Two-sided bounds on the three lowest Pᵉ levels of charges −3, −2, +6 with masses 1, 1, ∞

Particles 1, 2 and 3 have charges −3, −2, +6 and masses 1, 1, ∞, and move in continuous space. With ħ = 1,
H = p₁²/2 + p₂²/2 − 18/r₁ − 12/r₂ + 6/r₁₂,
where r₁ and r₂ are measured from particle 3.
The Pᵉ sector has L = 1 and even parity. It has no s orbitals, so its continuum starts at E∞ = −40.5, the 2p energy of the pair (1, 3). Enclose its lowest levels E₁ ≤ E₂ ≤ E₃, relative to the binding energies Bₖ = E∞ − Eₖ.

Bounds and the final ranges are rounded outwards (lower ends down, upper ends up). Gaps, shortfalls and percentages in the text come from the printed numbers, unless stated otherwise.

Dropping the repulsion. Removing the positive term 6/r₁₂ lowers every level and leaves the hydrogenic energies −162/n₁² − 72/n₂², of which those with both particles above 2p lie in the continuum. So E₁ ≥ −58.500 (2p2p), E₂ ≥ −48.500 (2p3p), E₃ ≥ −45.000 (2p4p) and E₄ ≥ −43.380 (2p5p). Particle 1's orbital is named first, and the two are coupled to L = 1. The radial functions begin 2p ∝ r₁ exp(−9r₁), 2p ∝ r₂ exp(−6r₂), 3p ∝ r₂(1 − 2r₂) exp(−4r₂), 4p ∝ r₂(1 − 3r₂ + 1.8r₂²) exp(−3r₂) and 5p ∝ r₂(1 − 3.6r₂ + 3.456r₂² − 0.9216r₂³) exp(−2.4r₂).

Bazley's projection. Part of the repulsion can be put back: summed over the lowest j of these states, Cauchy–Schwarz gives 1/r₁₂ ≥ Σ |m⟩(D⁻¹)ₘₙ⟨n| with Dₘₙ = ⟨m|r₁₂|n⟩. For 2p2p, 2p3p, 2p4p and 2p5p,
D ≈ [0.510, −0.128, −0.0514, −0.0304; −0.128, 1.09, −0.301, −0.121; −0.0514, −0.301, 1.94, −0.523; −0.0304, −0.121, −0.523, 3.06],
6D⁻¹ ≈ [12.3, 1.66, 0.663, 0.301; 1.66, 6.05, 1.10, 0.444; 0.663, 1.10, 3.45, 0.641; 0.301, 0.444, 0.641, 2.09],
whose diagonal keeps 88%, 87%, 85% and 79% of their mean repulsions 14.0, 6.94, 4.07 and 2.66. Adding such a matrix, unrounded, to the j energies and diagonalizing gives the bounds below, for some of the j tried. States left out keep their energies, and are named in brackets where they set a bound.
j | up to | E₁ ≥ | E₂ ≥ | E₃ ≥ | E₄ ≥
1 | 2p2p | −48.500 (2p3p) | −46.733 | −45.000 (2p4p) | −43.380 (2p5p)
2 | 2p3p | −46.877 | −45.000 (2p4p) | −43.380 (2p5p) | −42.500 (2p6p)
3 | 2p4p | −46.871 | −43.380 (2p5p) | −42.943 | −42.500 (2p6p)
4 | 2p5p | −46.868 | −42.944 | −42.500 (2p6p) | −41.970 (2p7p)
5 | 2p6p | −46.866 | −42.944 | −41.970 (2p7p) | −41.798
6 | 2p7p | −46.865 | −42.943 | −41.798 | −41.625 (2p8p)
7 | 2p8p | −46.864 | −42.943 | −41.798 | −41.389 (2p9p)
8 | 2p9p | −46.864 | −42.943 | −41.798 | −41.306
13 | 2p14p | −46.862 | −42.943 | −41.798 | −41.306

Temple and Lehmann. Take the bound on E₄ as ρ = −41.306. No level lies between E₃ and ρ, so (H − E₃)(H + 41.306) ≥ 0. Any ψ with ⟨H⟩ < −41.306 and variance σ² then gives E₃ ≥ ⟨H⟩ − σ²/(−41.306 − ⟨H⟩). Temple's bound uses the third Rayleigh–Ritz function, and Lehmann's the function that maximizes the right-hand side, among
ψ = AP(Ω) exp(−9r₁ − 1.5r₂) + AP(Ω − 1) exp(−10r₁ − 10r₂),
where wⱼ = xⱼ + iyⱼ, A = w₁z₂ − z₁w₂, and each P(n) is any polynomial of degree n in r₁, r₂, r₁₂ (absent for n < 0). For φ = A exp(−9r₁ − 1.5r₂), with θᵢ the angle at particle i,
Hφ/φ ≈ −41.625 − 9/r₂ + 6/r₁₂,
[H, r₁₂]φ/φ ≈ −4/r₁₂ + 9 cos θ₁ + 1.5 cos θ₂,
so a factor 1 + 1.5r₁₂ cancels φ's pole at r₁₂ = 0. The table gives the Ritz upper bound, that function's variance, the two lower bounds, and the gap from Lehmann to Ritz.
Ω | terms | Ritz | σ² | Temple | Lehmann | gap/B₃ | seconds
1 | 5 | −27.8 | 876 | – | – | – | 0.02
2 | 14 | −41.72 | 0.816 | −43.7 | −42.04 | 0.25 | 0.03
3 | 30 | −41.752 | 0.226 | −42.26 | −41.850 | 0.078 | 0.07
4 | 55 | −41.755 | 0.0339 | −41.831 | −41.773 | 0.014 | 0.2
5 | 91 | −41.7555 | 0.00370 | −41.7638 | −41.7584 | 0.0023 | 0.4
6 | 140 | −41.75555 | 3.43e-4 | −41.75632 | −41.75582 | 2.1e-4 | 1
7 | 204 | −41.7555516 | 2.86e-5 | −41.755616 | −41.755577 | 2.0e-5 | 2
8 | 285 | −41.75555178 | 3.41e-6 | −41.7555594 | −41.7555553 | 2.8e-6 | 5
Up to Ω = 1 the Ritz value exceeds −41.306, so no lower bound is given. Interval arithmetic certifies −41.7555553 ≤ E₃ ≤ −41.75555178, and the upper bound gives the scale B₃ ≈ 1.256.

A certificate of 10 terms:
ψ = (1 − 1.45r₂ − 0.0501r₂r₁₂ + 0.207r₂³ + 0.0203r₂²r₁₂) A exp(−9r₁ − 1.5r₂) + (2.01 + 4.34r₁² + 43r₂r₁₂ + 19.5r₁r₁₂ − 7.69r₁₂²) A exp(−10r₁ − 10r₂)
has ⟨H⟩ ≈ −41.6851 and σ² ≈ 0.0641. Subtracting 0.0641/0.3791 gives E₃ ≥ −41.855, which is 0.079 B₃ short of the upper bound. Refitting without each term in turn, with unrounded coefficients, multiplies the shortfall by 4.2, 5.3, 1.1, 9.6, 1.2, 1.8, 1.0, 1.8, 1.2, 1.1. With so few terms the bound is still weaker than Bazley's −41.798.

Where the slack in E₃ is. By quadrature, each range of the larger distance holds these shares of the Ritz function's probability and variance:
max(r₁, r₂) | probability at Ω = 5 | σ² at Ω = 2 | σ² at Ω = 5
below 0.1 | < 0.1% | 13.2% | 34.1%
0.1 to 0.6 | 2.9% | 77.0% | 45.6%
0.6 to 3 | 25.7% | 8.8% | 14.6%
3 to 9 | 71.4% | 1.0% | 5.6%
above 9 | < 0.1% | < 0.1% | 0.1%

Level 2. The lower bound on E₃, rounded down, now serves as ρ = −41.76, with
ψ = AP(Ω) exp(−9r₁ − 3.4r₂) + AP(Ω − 1) exp(−10r₁ − 10r₂). Its first term has Hφ/φ ≈ −46.28 − 5.2/r₂ + 6/r₁₂.
Ω | terms | Ritz | σ² | Temple | Lehmann | gap/B₂ | seconds
1 | 5 | −42.057 | 16.6 | −98 | −46.8 | 2.0 | 0.02
2 | 14 | −42.735 | 2.58 | −45.4 | −43.45 | 0.31 | 0.03
3 | 30 | −42.820 | 0.362 | −43.17 | −42.854 | 0.015 | 0.08
4 | 55 | −42.8281 | 0.0384 | −42.865 | −42.8307 | 0.0011 | 0.2
5 | 91 | −42.82875 | 0.003045 | −42.8316 | −42.82893 | 7.7e-5 | 0.5
6 | 140 | −42.828788 | 2.07e-4 | −42.82899 | −42.828811 | 9.9e-6 | 1
7 | 204 | −42.8287900 | 1.75e-5 | −42.828807 | −42.8287956 | 2.4e-6 | 3
8 | 285 | −42.82879018 | 3.50e-6 | −42.8287935 | −42.8287921 | 8.2e-7 | 5
At Ω = 2, by the unrounded values, Lehmann gives up about 0.026 in ⟨H⟩ to cut σ² from 2.58 to 0.699. So −42.8287921 ≤ E₂ ≤ −42.82879018, and the upper bound gives the scale B₂ ≈ 2.329.

A certificate of 9 terms:
ψ = (1 − 2.2r₂ + 3.2r₂² − 1.4r₁r₂ + 1.6r₁r₁₂ − 2.5r₂³ + 1.7r₁r₂² − 1.8r₁r₂r₁₂) A exp(−9r₁ − 3.4r₂) + (7.5r₂r₁₂) A exp(−10r₁ − 10r₂)
has ⟨H⟩ ≈ −42.778 and σ² ≈ 0.514. Subtracting 0.514/1.018 gives E₂ ≥ −43.29, which is 0.20 B₂ short of the upper bound. Refitted without each term in turn, the shortfall grows by factors of 3.9, 2.8, 2.5, 1.6, 1.9, 5.7, 1.7, 1.8, 1.5. With so few terms the bound is still weaker than Bazley's −42.943.

Uncertified moments of three trial functions for E₂, where a cusp is the mean logarithmic slope of ψ/A at contact:
function | Ritz, Ω = 2 | Lehmann, Ω = 2 | Ritz, Ω = 8
⟨r₁⟩ | 0.2813 | 0.2802 | 0.2805
⟨r₂⟩ | 1.551 | 1.490 | 1.782
⟨r₁₂⟩ | 1.589 | 1.528 | 1.815
⟨1/r₁₂⟩ | 0.8047 | 0.8317 | 0.7140
cusp in r₁ (Kato's value: −9) | −8.934 | −8.978 | −9.000
cusp in r₂ (Kato's value: −6) | −2.533 | −6.001 | −5.992
cusp in r₁₂ (Kato's value: 1.5) | 1.30 | 1.17 | 1.49

Level 1. The lower bound on E₂, rounded down, now serves as ρ = −42.83, with
ψ = AP(Ω) exp(−9r₁ − 5.5r₂) + AP(Ω − 1) exp(−15r₁ − 15r₂). Its first term has Hφ/φ ≈ −55.625 − 1/r₂ + 6/r₁₂.
Ω | terms | Ritz | σ² | Temple | Lehmann | gap/B₁ | seconds
0 | 1 | −45.1 | 33.6 | −60 | −60 | 2.6 | 0.02
1 | 5 | −46.1 | 6.26 | −48.1 | −47.2 | 0.19 | 0.02
2 | 14 | −46.318 | 0.672 | −46.52 | −46.355 | 0.0063 | 0.04
3 | 30 | −46.3285 | 0.113 | −46.361 | −46.3343 | 9.9e-4 | 0.09
4 | 55 | −46.32962 | 0.00766 | −46.3319 | −46.33006 | 7.5e-5 | 0.2
6 | 140 | −46.3296837 | 3.76e-5 | −46.329695 | −46.3296863 | 4.5e-7 | 1
8 | 285 | −46.329683910 | 3.91e-7 | −46.32968403 | −46.329683971 | 1.0e-8 | 5
At Ω = 2, by the unrounded values, Lehmann gives up about 0.015 in ⟨H⟩ to cut σ² from 0.672 to 0.177. So −46.329683971 ≤ E₁ ≤ −46.329683910, and the upper bound gives the scale B₁ ≈ 5.830.

A certificate of 8 terms:
ψ = (1 + r₁₂ + 1.3r₂² − 1.6r₁r₂ + 0.44r₁² + 1.5r₁r₁₂ − 0.37r₁₂² + 1.4r₂³) A exp(−9r₁ − 5.5r₂)
has ⟨H⟩ ≈ −46.3220 and σ² ≈ 0.160. Subtracting 0.160/3.492 gives E₁ ≥ −46.368, which is 0.0066 B₁ short of the upper bound. Refitted without each term in turn, the shortfall grows by factors of 86, 15, 2.5, 6.3, 1.6, 5.3, 2.7, 2.0.

What mattered for E₁. With the space at Ω = 4 restricted in one way at a time, the unrounded bounds lie this far from the unrounded Ritz value at Ω = 8, in units of B₁:
restriction | terms | Ritz above | Lehmann below
full space | 55 | 1.0e-5 | 6.4e-5
without exp(−15r₁ − 15r₂) | 35 | 3.2e-5 | 2.3e-4
no r₁₂ in P | 25 | 0.024 | 0.23
even powers of r₁₂ in P | 35 | 0.0014 | 0.063
P linear in r₁₂ | 41 | 8.6e-5 | 0.0034
P quadratic in r₁₂ | 50 | 1.2e-5 | 1.8e-4
exact cusps for each exponential | 29 | 1.0e-4 | 0.0010

Bazley's slack. At j = 13, with an eigenvector of about 0.938 2p2p − 0.343 2p3p − 0.048 2p4p − 0.023 2p5p + …, the bound E₁ ≥ −46.862 falls short of the best upper bound by 0.091 B₁. By the unrounded bounds, adding the single state 3p3p recovers 0.17% of the shortfall, 3d3d 12%, 3p4p 0.040%, 3d4d 1.1%, 4p3p 0.030% and 4d3d 1.7%. These gains needn't add, and these states together recover 18%.

What follows. Far out, particle 2 feels −6/r, so B = 18/ν² defines an effective quantum number ν. The last 3 columns show how far each lower bound falls short of the best upper one, divided by that level's scale.
k | Bₖ | ν | no repulsion | Bazley | Lehmann
1 | 5.829683910 to 5.829683971 | 1.757 to 1.758 | 2.1 | 0.091 | 1.0e-8
2 | 2.32879018 to 2.32879210 | 2.780 to 2.781 | 2.4 | 0.049 | 8.2e-7
3 | 1.25555178 to 1.25555530 | 3.786 to 3.787 | 2.6 | 0.034 | 2.8e-6